Which cubic operators a lower bound can do without

Example 1: the singlet ClN (SMILES [N]Cl) with its N–Cl bond stretched to 1.75 Å, in 6-31+G

The singlet ClN (SMILES [N]Cl), with its N–Cl bond stretched from 1.54 to 1.75 Å. Its nuclei are fixed at these points, in Å:
N 0 0 −1.24
Cl 0 0 0.51
We keep 12 electrons in 24 localized RHF/6-31+G orbitals, and freeze 12 core electrons. Filled in Hartree–Fock: 1 = s(N), 2 = px(N), 3 = σ(N–Cl), 4 = s(Cl), 5 = py(Cl), 6 = px(Cl). Empty: 7 = py(N), 8 = σ*(N–Cl). Outer (empty, and beyond the valence shells): 9–16 = s, s′, px, py, pz, px′, py′, pz′ on N; 17–24 = s, s′, px, py, pz, px′, py′, pz′ on Cl.

H is the Hamiltonian in these orbitals, defined by its integrals rounded to doubles, and E₀ is its lowest singlet energy, in this finite basis and not the continuum. Energies are in millihartree, measured from the Hartree–Fock energy, rounded to −513.70453 hartree. Hartree–Fock means the solution that our iterations reach, which need not be the lowest. Bounds are proved, rounding errors included, and other numbers are only computed. The bounds are rounded outwards, and the windows between them come from the printed numbers. A solve can stop short of its optimum, usually by under 0.1 millihartree, so two solves of the same program can differ slightly.

A lower bound L comes from a semidefinite program that writes H − L as a sum of squares, plus terms that vanish at this electron number and spin. The P, Q and G conditions supply the squares O†O in which O is a sum of terms a_p a_q (P), of terms a†_p a†_q (Q), or of terms a†_p a_q and a constant (G). The T2′ condition supplies (C + u)†(C + u) + (C + v)(C + v)†, whose three-body parts cancel. Here C is a sum of cubic terms a†_p a_q a_r, and u and v are sums of single annihilators. We use the doublet part of T2′, in which C has spin ½ and is a sum of terms E_pq a_r, where E_pq = a†_p↑ a_q↑ + a†_p↓ a_q↓. The dual program minimizes the energy over one- and two-electron density matrices that give the vanishing terms a zero mean and no allowed square a negative one. No real state need have these relaxed density matrices. A square's mean is a quadratic form in its coefficients, so each condition says that this form's matrix has no negative eigenvalue. To write it, we normal-order the terms with respect to Hartree–Fock, and count distinct products of spin-orbital operators as orthonormal.

An upper bound comes from a trial state, for which we try two or more choices of orbitals and starting point, suggested by a rough solve with T2′, and keep the most promising. Apart from the bound, we compute the state's second-order perturbation correction, from a random sample of its terms if there are too many to sum.

A selected-CI trial state of about 1 million determinants in natural orbitals gives E₀ ≤ −174.4, and second-order perturbation theory would lower its energy by 0.13. P, Q and G give E₀ ≥ −226.0, so the window between the bounds is 51.6 wide.

The whole T2′ matrix has rows for 24³ = 13824 index triples pqr. It gives E₀ ≥ −177.7, a window of 3.3. We now shrink it. Each round tries removing each of several sets of triples, solves again, and keeps the removal that loses least per triple. We stop after 11 rounds, or sooner if we have lost 40% of the whole matrix's gain or have fewer than four candidates.

The sets are built from these groups of orbitals. A group's change in occupation is the sum of |occupation − Hartree–Fock occupation| over its orbitals.
group | orbitals | change in occupation in the trial state
filled(N) | 1, 2 | 0.870
σ(N–Cl) | 3, 8 | 0.138
filled(Cl) | 4–6 | 0.243
py(N) | 7 | 1.017
outer s(N) | 9, 10 | 0.011
outer p(N) | 11–16 | 0.041
outer s(Cl) | 17, 18 | 0.007
outer p(Cl) | 19–24 | 0.024

Two measures of a set come from the present certificate, before any new solve. Its weight is its share of the squared coefficients of all the cubic terms. Its deletion cost is the mean that the squares would have at the relaxed density matrices, where they now vanish, if we just deleted those terms.

We consider the sets of triples with at least k indices in a union of up to k groups, for k = 1, 2 or 3. A round's candidates are those that hold between 5% and 60% of the remaining triples, counting as one any that would remove the same triples. We measure them all, or a random 50 if there are more. If there are more than eight, we try the five with the lowest ratio of deletion cost to (triples removed)^1.5, and three others at random.

Round 1, with 13824 triples. We try 8 of the 73 candidates.
set | triples | weight | deletion cost
(a) all three indices in outer p(N) ∪ outer p(Cl) | 1728 | 7.1% | 0.72
(b) at least two indices in outer p(N) ∪ outer p(Cl) | 6912 | 46% | 11.2
(c) all three indices in filled(N) ∪ filled(Cl) ∪ outer p(N) | 1331 | 15% | 31.0
(d) all three indices in filled(Cl) ∪ outer s(N) ∪ outer p(Cl) | 1331 | 18% | 16.1
(e) all three indices in filled(Cl) ∪ outer s(Cl) ∪ outer p(Cl) | 1331 | 22% | 20.0
(f) all three indices in outer s(N) ∪ outer p(N) ∪ outer s(Cl) | 1000 | 5.5% | 0.45
(g) all three indices in outer s(N) ∪ outer p(N) ∪ outer p(Cl) | 2744 | 11% | 1.0
(h) all three indices in outer p(N) ∪ outer s(Cl) ∪ outer p(Cl) | 2744 | 11% | 1.1
Losses (here and below, from the unrounded bounds), smallest first: (f) 0.13, (a) 0.15, (h) 0.20, (g) 0.24, (d) 4.8, (b) 5.3, (e) 6.2, (c) 12.5.
We remove (h), which leaves E₀ ≥ −177.9, a window of 3.5.

Round 2, with 11080 triples. We try 8 of the 58 candidates.
set | triples | weight | deletion cost
(a) at least one index in filled(N) | 3176 | 29% | 112
(b) at least one index in outer p(Cl) | 5760 | 37% | 25.0
(c) at least two indices in filled(N) ∪ outer s(N) | 1024 | 16% | 77.3
(d) at least two indices in outer s(N) ∪ outer p(Cl) | 2504 | 31% | 6.8
(e) at least two indices in outer p(N) ∪ outer s(Cl) | 1920 | 21% | 4.3
(f) at least two indices in outer p(N) ∪ outer p(Cl) | 4320 | 41% | 8.9
(g) all three indices in filled(N) ∪ σ(N–Cl) ∪ outer p(N) | 784 | 13% | 55.4
(h) all three indices in outer s(N) ∪ outer p(N) ∪ outer p(Cl) | 1016 | 4.9% | 0.27
Losses, smallest first: (h) 0.13, (d) 2.4, (e) 2.5, (f) 5.1, (c) 15.4, (g) 16.5, (b) 17.2, (a) 29.9.
We remove (h), which leaves E₀ ≥ −178.1, a window of 3.7.

Round 3, with 10064 triples. We try 8 of the 58 candidates.
set | triples | weight | deletion cost
(a) at least one index in outer p(N) | 5040 | 31% | 29.2
(b) at least one index in outer p(Cl) | 5040 | 37% | 25.2
(c) at least two indices in filled(N) ∪ outer s(N) | 872 | 16% | 78.4
(d) at least two indices in filled(N) ∪ outer s(Cl) | 872 | 14% | 75.0
(e) at least two indices in outer s(N) ∪ outer s(Cl) | 720 | 11% | 2.3
(f) at least two indices in outer s(N) ∪ outer p(Cl) | 1704 | 29% | 6.5
(g) at least two indices in outer p(N) ∪ outer s(Cl) | 1704 | 21% | 4.6
(h) at least two indices in outer p(N) ∪ outer p(Cl) | 3456 | 41% | 8.9
Losses, smallest first: (e) 1.0, (f) 2.4, (g) 2.5, (h) 5.0, (d) 13.0, (c) 16.2, (b) 17.1, (a) 24.3.
We remove (e), which leaves E₀ ≥ −179.1, a window of 4.7.

Round 4, with 9344 triples. We try 8 of the 58 candidates.
set | triples | weight | deletion cost
(a) at least one index in outer p(N) | 4896 | 38% | 25.6
(b) at least one index in outer p(Cl) | 4896 | 37% | 21.6
(c) at least two indices in σ(N–Cl) ∪ outer p(Cl) | 2288 | 25% | 37.9
(d) all three indices in filled(Cl) ∪ outer p(N) | 513 | 7.0% | 4.1
(e) at least two indices in outer s(N) ∪ outer p(Cl) | 1440 | 20% | 3.4
(f) at least two indices in outer p(N) ∪ outer s(Cl) | 1440 | 19% | 3.5
(g) at least two indices in outer p(N) ∪ outer p(Cl) | 3456 | 36% | 7.0
(h) all three indices in filled(Cl) ∪ outer p(N) ∪ outer p(Cl) | 1647 | 17% | 14.8
Losses, smallest first: (d) 1.6, (e) 1.9, (f) 2.1, (g) 5.0, (h) 6.8, (b) 17.5, (c) 21.0, (a) 24.4.
We remove (e), which leaves E₀ ≥ −181.0, a window of 6.6.

Round 5, with 7904 triples. We try 8 of the 52 candidates.
set | triples | weight | deletion cost
(a) at least one index in outer s(Cl) | 1536 | 17% | 7.9
(b) at least one index in outer p(Cl) | 3456 | 24% | 20.0
(c) at least two indices in filled(Cl) ∪ outer p(N) | 3078 | 41% | 31.5
(d) at least two indices in outer s(N) ∪ outer p(N) | 1440 | 31% | 7.8
(e) at least two indices in outer p(N) ∪ outer s(Cl) | 1440 | 25% | 5.2
(f) at least two indices in outer p(N) ∪ outer p(Cl) | 2592 | 30% | 5.6
(g) all three indices in filled(N) ∪ filled(Cl) ∪ outer p(Cl) | 575 | 13% | 79.8
(h) all three indices in σ(N–Cl) ∪ outer p(N) ∪ outer s(Cl) | 464 | 7.8% | 11.9
Losses, smallest first: (e) 3.0, (f) 3.6, (h) 4.2, (d) 5.3, (a) 9.8, (g) 12.5, (b) 15.6, (c) 17.7.
We remove (f), which leaves E₀ ≥ −184.6, a window of 10.2.

Round 6, with 5312 triples. We try 8 of the 52 candidates.
set | triples | weight | deletion cost
(a) at least one index in filled(Cl) | 2907 | 49% | 46.6
(b) at least one index in outer s(Cl) | 1536 | 30% | 7.8
(c) at least one index in outer p(Cl) | 1728 | 27% | 19.5
(d) at least two indices in σ(N–Cl) ∪ filled(Cl) | 1550 | 31% | 58.9
(e) at least two indices in outer s(N) ∪ outer p(N) | 576 | 17% | 3.3
(f) at least two indices in outer p(N) ∪ outer s(Cl) | 576 | 6.9% | 0.53
(g) at least two indices in outer s(Cl) ∪ outer p(Cl) | 576 | 20% | 2.8
(h) all three indices in filled(Cl) ∪ outer s(Cl) ∪ outer p(Cl) | 459 | 20% | 17.1
Losses, smallest first: (f) 0.56, (g) 2.5, (e) 3.1, (h) 7.2, (b) 10.0, (c) 14.4, (d) 29.1, (a) 30.4.
We remove (f), which leaves E₀ ≥ −185.1, a window of 10.7.

Round 7, with 4736 triples. We try 8 of the 55 candidates.
set | triples | weight | deletion cost
(a) at least one index in outer p(N) | 1728 | 28% | 23.3
(b) at least one index in outer s(Cl) | 960 | 23% | 7.6
(c) at least one index in outer p(Cl) | 1728 | 27% | 19.3
(d) at least two indices in filled(N) ∪ py(N) | 594 | 21% | 37.6
(e) at least two indices in outer s(N) ∪ outer p(N) | 576 | 19% | 3.3
(f) at least two indices in outer s(Cl) ∪ outer p(Cl) | 576 | 20% | 2.7
(g) all three indices in σ(N–Cl) ∪ outer s(N) ∪ outer p(N) | 248 | 6.3% | 9.5
(h) all three indices in filled(Cl) ∪ py(N) ∪ outer p(Cl) | 352 | 13% | 42.9
Losses, smallest first: (f) 2.7, (e) 3.3, (g) 4.4, (h) 8.5, (b) 9.4, (c) 14.5, (a) 20.9, (d) 21.3.
We remove (f), which leaves E₀ ≥ −187.9, a window of 13.5.

Round 8, with 4160 triples. We try 8 of the 55 candidates.
set | triples | weight | deletion cost
(a) at least two indices in σ(N–Cl) | 272 | 12% | 22.1
(b) at least one index in filled(Cl) | 2475 | 45% | 46.5
(c) at least one index in outer s(N) | 960 | 27% | 10.6
(d) at least one index in outer p(N) | 1728 | 33% | 23.1
(e) at least two indices in outer s(N) ∪ outer p(N) | 576 | 22% | 3.3
(f) all three indices in filled(N) ∪ σ(N–Cl) ∪ outer p(Cl) | 352 | 16% | 38.6
(g) all three indices in filled(Cl) ∪ outer s(N) ∪ outer p(N) | 459 | 10% | 4.2
(h) all three indices in filled(Cl) ∪ outer s(N) ∪ outer p(Cl) | 243 | 9.1% | 13.8
Losses, smallest first: (g) 2.7, (e) 3.3, (h) 5.4, (c) 12.8, (f) 13.4, (a) 14.1, (d) 20.3, (b) 27.9.
We remove (e), which leaves E₀ ≥ −191.1, a window of 16.7.

Round 9, with 3584 triples. We try 8 of the 56 candidates.
set | triples | weight | deletion cost
(a) at least one index in σ(N–Cl) | 1640 | 50% | 44.7
(b) at least one index in outer p(N) | 1152 | 17% | 21.6
(c) at least one index in outer s(Cl) | 384 | 10% | 5.5
(d) at least one index in outer p(Cl) | 1152 | 14% | 17.3
(e) at least two indices in filled(N) ∪ outer s(Cl) | 416 | 21% | 60.8
(f) at least two indices in filled(Cl) ∪ outer p(N) | 1134 | 28% | 30.1
(g) at least two indices in filled(Cl) ∪ outer s(Cl) | 774 | 30% | 27.9
(h) all three indices in σ(N–Cl) ∪ py(N) ∪ outer p(Cl) | 189 | 8.2% | 28.1
Losses, smallest first: (c) 6.5, (h) 7.3, (d) 11.4, (g) 11.7, (f) 14.7, (e) 14.8, (b) 17.0, (a) 28.4.
We remove (d), which leaves E₀ ≥ −202.5, a window of 28.1.

Of the 48.3 that the whole matrix gains over P, Q and G, 68% of the triples keep 97%, 57% of the triples keep 93% and 18% of the triples keep 49%.

Example 2: beryllium difluoride, in 6-31G

The definitions and methods carry over from above, with every symbol now referring to this example.

Beryllium difluoride (BeF₂, SMILES F[Be]F, with its heavy atoms numbered from the left). Its nuclei are fixed at these points, in Å:
F1 0 0 1.37
Be 0 0 0
F3 0 0 −1.37
We keep 16 electrons in 24 localized RHF/6-31G orbitals, and freeze 6 core electrons. Filled in Hartree–Fock: 1 = sp(F1), 2 = px(F1), 3 = py(F1), 4 = σ(F1–Be), 5 = σ(Be–F3), 6 = sp(F3), 7 = px(F3), 8 = py(F3). Empty: 9 = s(Be), 10 = px(Be), 11 = py(Be), 12 = pz(Be). Outer (empty, and beyond the valence shells): 13–16 = s, px, py, pz on F1; 17–20 = s, px, py, pz on Be; 21–24 = s, px, py, pz on F3.

Energies are in millihartree, measured from the Hartree–Fock energy, rounded to −213.62998 hartree.

A selected-CI trial state of about 1 million determinants in natural orbitals gives E₀ ≤ −277.1, and second-order perturbation theory would lower its energy by 0.58. P, Q and G give E₀ ≥ −310.6, so the window between the bounds is 33.5 wide.

The whole T2′ matrix has rows for 24³ = 13824 index triples pqr. It gives E₀ ≥ −278.8, a window of 1.7. We now shrink it. Where two tries are the same up to symmetry, we may solve just one.

The sets are built from these groups of orbitals.
group | orbitals | change in occupation in the trial state
filled(F1) | 1–3 | 0.064
σ(F1–Be) | 4 | 0.015
σ(Be–F3) | 5 | 0.015
filled(F3) | 6–8 | 0.064
empty(Be) | 9–12 | 0.068
outer(heavy atoms) | 13–24 | 0.092

We consider the sets of triples with at least k indices in a union of up to k groups, for k = 1, 2 or 3.

Round 1, with 13824 triples. We try 8 of the 35 candidates.
set | triples | weight | deletion cost
(a) all three indices in outer(heavy atoms) | 1728 | 6.3% | 1.6
(b) all three indices in σ(F1–Be) ∪ outer(heavy atoms) | 2197 | 8.7% | 5.8
(c) at least two indices in σ(Be–F3) ∪ filled(F3) | 1024 | 19% | 86.3
(d) all three indices in σ(Be–F3) ∪ outer(heavy atoms) | 2197 | 8.7% | 5.8
(e) at least two indices in σ(Be–F3) ∪ outer(heavy atoms) | 7774 | 50% | 67.8
(f) all three indices in empty(Be) ∪ outer(heavy atoms) | 4096 | 23% | 8.7
(g) all three indices in filled(F1) ∪ σ(Be–F3) ∪ outer(heavy atoms) | 4096 | 28% | 60.7
(h) all three indices in σ(F1–Be) ∪ empty(Be) ∪ outer(heavy atoms) | 4913 | 28% | 21.0
Losses (here and below, from the unrounded bounds), smallest first: (a) 0.20, (f) 1.0, (b) 1.9, (d) 1.9, (c) 3.1, (h) 5.0, (g) 8.6, (e) 13.4.
We remove (a), which leaves E₀ ≥ −279.0, a window of 1.9.

Round 2, with 12096 triples. We try 8 of the 32 candidates.
set | triples | weight | deletion cost
(a) at least one index in filled(F1) | 4563 | 39% | 101
(b) at least two indices in outer(heavy atoms) | 5184 | 45% | 44.4
(c) at least two indices in σ(F1–Be) ∪ empty(Be) | 1550 | 14% | 35.0
(d) at least two indices in σ(Be–F3) ∪ outer(heavy atoms) | 6046 | 51% | 62.9
(e) all three indices in empty(Be) ∪ outer(heavy atoms) | 2368 | 15% | 6.7
(f) all three indices in filled(F1) ∪ filled(F3) ∪ outer(heavy atoms) | 4104 | 44% | 107
(g) all three indices in σ(F1–Be) ∪ empty(Be) ∪ outer(heavy atoms) | 3185 | 21% | 18.2
(h) all three indices in σ(Be–F3) ∪ empty(Be) ∪ outer(heavy atoms) | 3185 | 21% | 18.2
Losses, smallest first: (e) 0.80, (g) 4.8, (h) 4.8, (b) 4.9, (c) 8.1, (d) 13.2, (f) 14.0, (a) 14.9.
We remove (e), which leaves E₀ ≥ −279.8, a window of 2.7.

Round 3, with 9728 triples. We try 8 of the 32 candidates.
set | triples | weight | deletion cost
(a) at least two indices in filled(F1) | 594 | 12% | 60.6
(b) at least one index in filled(F1) | 4563 | 46% | 93.4
(c) at least two indices in outer(heavy atoms) | 3456 | 47% | 33.9
(d) at least two indices in filled(F1) ∪ empty(Be) | 2202 | 23% | 84.6
(e) at least two indices in σ(F1–Be) ∪ outer(heavy atoms) | 4318 | 52% | 52.1
(f) at least two indices in σ(Be–F3) ∪ outer(heavy atoms) | 4318 | 52% | 52.1
(g) all three indices in filled(F3) ∪ outer(heavy atoms) | 1647 | 26% | 52.7
(h) all three indices in σ(F1–Be) ∪ σ(Be–F3) ∪ outer(heavy atoms) | 1016 | 8.1% | 7.8
Losses, smallest first: (a) 4.4, (h) 4.8, (c) 5.0, (g) 7.9, (e) 13.9, (f) 13.9, (b) 15.6, (d) 16.0.
We remove (c), which leaves E₀ ≥ −284.9, a window of 7.8.

Round 4, with 6272 triples. We try 8 of the 40 candidates.
set | triples | weight | deletion cost
(a) at least one index in filled(F3) | 3267 | 37% | 84.6
(b) at least one index in empty(Be) | 3456 | 73% | 60.9
(c) at least two indices in filled(F1) ∪ empty(Be) | 2202 | 36% | 73.4
(d) at least two indices in filled(F1) ∪ outer(heavy atoms) | 2538 | 31% | 71.8
(e) at least two indices in empty(Be) ∪ outer(heavy atoms) | 2688 | 60% | 12.8
(f) all three indices in filled(F1) ∪ σ(F1–Be) ∪ filled(F3) | 343 | 5.7% | 1.8
(g) all three indices in filled(F1) ∪ σ(F1–Be) ∪ empty(Be) | 448 | 12% | 27.2
(h) all three indices in filled(F1) ∪ σ(Be–F3) ∪ filled(F3) | 343 | 5.7% | 1.8
Losses, smallest first: (f) 1.3, (h) 1.3, (e) 5.6, (g) 10.6, (d) 14.7, (a) 16.2, (c) 16.2, (b) 22.6.
We remove (e), which leaves E₀ ≥ −290.5, a window of 13.4.

Round 5, with 3584 triples. We try 8 of the 35 candidates.
set | triples | weight | deletion cost
(a) at least one index in σ(F1–Be) | 889 | 41% | 24.4
(b) at least one index in σ(Be–F3) | 889 | 41% | 24.4
(c) all three indices in filled(F1) ∪ filled(F3) | 216 | 2.1% | 0.89
(d) at least two indices in filled(F1) ∪ outer(heavy atoms) | 1674 | 25% | 67.4
(e) at least two indices in σ(F1–Be) ∪ outer(heavy atoms) | 574 | 23% | 16.1
(f) all three indices in filled(F3) ∪ outer(heavy atoms) | 351 | 6.0% | 37.0
(g) all three indices in filled(F1) ∪ σ(F1–Be) ∪ filled(F3) | 343 | 3.1% | 1.2
(h) all three indices in filled(F1) ∪ σ(Be–F3) ∪ filled(F3) | 343 | 3.1% | 1.2
Losses, smallest first: (c) 0.88, (g) 1.3, (h) 1.3, (e) 7.7, (f) 8.4, (a) 9.5, (b) 9.5, (d) 12.5.
We remove (g), which leaves E₀ ≥ −291.8, a window of 14.7.

Of the 31.8 that the whole matrix gains over P, Q and G, 88% of the triples keep 99%, 70% of the triples keep 97% and 23% of the triples keep 59%.

Example 3: Ne₂²⁺ at 1.65 Å (singlet), in 6-31G*

The definitions and methods carry over from above, with every symbol now referring to this example.

Ne₂²⁺, with its nuclei 1.65 Å apart along z. We keep 14 electrons in 26 localized RHF/6-31G* orbitals, and freeze 4 core electrons. Filled in Hartree–Fock: 1 = s(Ne1), 2 = px(Ne1), 3 = py(Ne1), 4 = σ(Ne1–Ne2), 5 = s(Ne2), 6 = px(Ne2), 7 = py(Ne2). Empty: 8 = σ*(Ne1–Ne2). Outer (empty, and beyond the valence shells): 9–17 = s, px, py, pz, dxy, dyz, dz², dxz, dx²−y² on Ne1; 18–26 = s, px, py, pz, dxy, dyz, dz², dxz, dx²−y² on Ne2.

Energies are in millihartree, measured from the Hartree–Fock energy, rounded to −254.94765 hartree.

A selected-CI trial state of about 1 million determinants in localized orbitals gives E₀ ≤ −452.8, and second-order perturbation theory would lower its energy by 0.21. P, Q and G give E₀ ≥ −529.2, so the window between the bounds is 76.4 wide.

The whole T2′ matrix has rows for 26³ = 17576 index triples pqr. It gives E₀ ≥ −456.9, a window of 4.1. We now shrink it. Where two tries are the same up to symmetry, we may solve just one.

The sets are built from these groups of orbitals.
group | orbitals | change in occupation in the trial state
filled(Ne1) | 1–3 | 0.052
σ(Ne1–Ne2) | 4, 8 | 0.908
filled(Ne2) | 5–7 | 0.052
outer(Ne1) | 9–17 | 0.043
outer(Ne2) | 18–26 | 0.043

We consider the sets of triples with at least k indices in a union of up to k groups, for k = 1, 2 or 3.

Round 1, with 17576 triples. We try 8 of the 30 candidates.
set | triples | weight | deletion cost
(a) at least two indices in outer(Ne1) | 4860 | 34% | 19.2
(b) at least two indices in outer(Ne2) | 4860 | 34% | 19.1
(c) all three indices in filled(Ne1) ∪ outer(Ne1) | 1728 | 17% | 58.1
(d) at least two indices in σ(Ne1–Ne2) ∪ filled(Ne2) | 1700 | 18% | 207
(e) all three indices in outer(Ne1) ∪ outer(Ne2) | 5832 | 7.0% | 2.6
(f) all three indices in filled(Ne1) ∪ outer(Ne1) ∪ outer(Ne2) | 9261 | 25% | 62.3
(g) all three indices in σ(Ne1–Ne2) ∪ outer(Ne1) ∪ outer(Ne2) | 8000 | 44% | 106
(h) all three indices in filled(Ne2) ∪ outer(Ne1) ∪ outer(Ne2) | 9261 | 25% | 62.2
Losses (here and below, from the unrounded bounds), smallest first: (e) 1.1, (a) 7.0, (b) 7.0, (c) 22.5, (g) 22.7, (f) 25.8, (h) 25.8, (d) 36.8.
We remove (e), which leaves E₀ ≥ −457.9, a window of 5.1.

Round 2, with 11744 triples. We try 8 of the 31 candidates.
set | triples | weight | deletion cost
(a) at least two indices in filled(Ne2) | 648 | 12% | 74.3
(b) at least one index in filled(Ne2) | 5409 | 35% | 110
(c) at least two indices in outer(Ne1) | 1944 | 33% | 17.8
(d) at least two indices in outer(Ne2) | 1944 | 33% | 17.7
(e) all three indices in filled(Ne1) ∪ outer(Ne2) | 999 | 5.2% | 7.1
(f) all three indices in σ(Ne1–Ne2) ∪ outer(Ne2) | 602 | 17% | 91.8
(g) all three indices in filled(Ne2) ∪ outer(Ne1) | 999 | 5.2% | 7.0
(h) all three indices in filled(Ne1) ∪ filled(Ne2) ∪ outer(Ne1) | 2646 | 27% | 64.4
Losses, smallest first: (e) 2.5, (g) 2.5, (c) 7.1, (d) 7.1, (f) 10.6, (a) 14.9, (h) 30.4, (b) 39.5.
We remove (e), which leaves E₀ ≥ −460.4, a window of 7.6.

Round 3, with 10745 triples. We try 8 of the 29 candidates.
set | triples | weight | deletion cost
(a) at least one index in filled(Ne2) | 5409 | 36% | 107
(b) at least two indices in outer(Ne1) | 1944 | 40% | 13.8
(c) at least two indices in outer(Ne2) | 1215 | 31% | 15.6
(d) at least two indices in filled(Ne1) ∪ σ(Ne1–Ne2) | 1430 | 15% | 195
(e) at least two indices in filled(Ne1) ∪ outer(Ne1) | 4590 | 51% | 85.4
(f) at least two indices in σ(Ne1–Ne2) ∪ outer(Ne2) | 3131 | 38% | 144
(g) all three indices in filled(Ne2) ∪ outer(Ne1) | 999 | 5.1% | 7.5
(h) at least two indices in filled(Ne2) ∪ outer(Ne1) | 4860 | 51% | 89.9
Losses, smallest first: (g) 2.8, (c) 7.3, (b) 8.2, (h) 31.5, (e) 35.3, (d) 38.3, (a) 42.0, (f) 45.6.
We remove (g), which leaves E₀ ≥ −463.2, a window of 10.4.

Round 4, with 9746 triples. We try 8 of the 27 candidates.
set | triples | weight | deletion cost
(a) at least one index in filled(Ne1) | 4410 | 37% | 99.1
(b) at least two indices in outer(Ne1) | 1215 | 37% | 12.3
(c) at least two indices in outer(Ne2) | 1215 | 37% | 12.3
(d) at least two indices in filled(Ne1) ∪ outer(Ne2) | 3861 | 47% | 76.2
(e) all three indices in σ(Ne1–Ne2) ∪ outer(Ne1) | 602 | 13% | 80.2
(f) at least two indices in filled(Ne2) ∪ outer(Ne1) | 3861 | 47% | 76.3
(g) all three indices in filled(Ne1) ∪ σ(Ne1–Ne2) ∪ outer(Ne2) | 1016 | 20% | 112
(h) all three indices in σ(Ne1–Ne2) ∪ outer(Ne1) ∪ outer(Ne2) | 2168 | 26% | 90.5
Losses, smallest first: (b) 8.3, (c) 8.3, (e) 11.8, (g) 23.0, (h) 24.1, (d) 28.6, (f) 28.6, (a) 39.2.
We remove (b), which leaves E₀ ≥ −471.6, a window of 18.8.

Round 5, with 8531 triples. We try 8 of the 26 candidates.
set | triples | weight | deletion cost
(a) at least one index in filled(Ne1) | 3681 | 9.7% | 80.9
(b) at least one index in σ(Ne1–Ne2) | 3266 | 61% | 123
(c) at least two indices in filled(Ne1) ∪ outer(Ne2) | 3861 | 71% | 74.4
(d) at least two indices in filled(Ne2) ∪ outer(Ne2) | 3861 | 84% | 98.5
(e) at least two indices in outer(Ne1) ∪ outer(Ne2) | 5103 | 70% | 22.7
(f) all three indices in filled(Ne1) ∪ σ(Ne1–Ne2) ∪ filled(Ne2) | 458 | 23% | 88.0
(g) all three indices in filled(Ne1) ∪ filled(Ne2) ∪ outer(Ne2) | 1620 | 31% | 49.7
(h) all three indices in filled(Ne2) ∪ outer(Ne1) ∪ outer(Ne2) | 2430 | 33% | 48.8
Losses, smallest first: (e) 12.5, (h) 24.0, (g) 26.3, (f) 27.5, (a) 32.5, (c) 32.5, (d) 36.8, (b) 49.9.
We remove (e), which leaves E₀ ≥ −484.0, a window of 31.2.

Round 6, with 3428 triples. We try 8 of the 25 candidates.
set | triples | weight | deletion cost
(a) at least two indices in σ(Ne1–Ne2) | 296 | 16% | 28.1
(b) at least one index in σ(Ne1–Ne2) | 1808 | 51% | 75.8
(c) at least one index in outer(Ne1) | 1485 | 32% | 65.6
(d) at least one index in outer(Ne2) | 1485 | 32% | 65.6
(e) at least two indices in filled(Ne1) ∪ outer(Ne2) | 1188 | 35% | 51.2
(f) at least two indices in filled(Ne2) ∪ outer(Ne1) | 1188 | 35% | 51.3
(g) all three indices in filled(Ne2) ∪ outer(Ne2) | 243 | 20% | 42.4
(h) all three indices in filled(Ne1) ∪ filled(Ne2) ∪ outer(Ne2) | 891 | 27% | 44.7
Losses, smallest first: (g) 16.9, (h) 20.5, (e) 22.0, (f) 22.0, (c) 25.9, (d) 25.9, (a) 28.2, (b) 44.5.
We remove (c), which leaves E₀ ≥ −510.0, a window of 57.2.

Of the 72.3 that the whole matrix gains over P, Q and G, 67% of the triples keep 99%, 55% of the triples keep 91% and 11% of the triples keep 27%.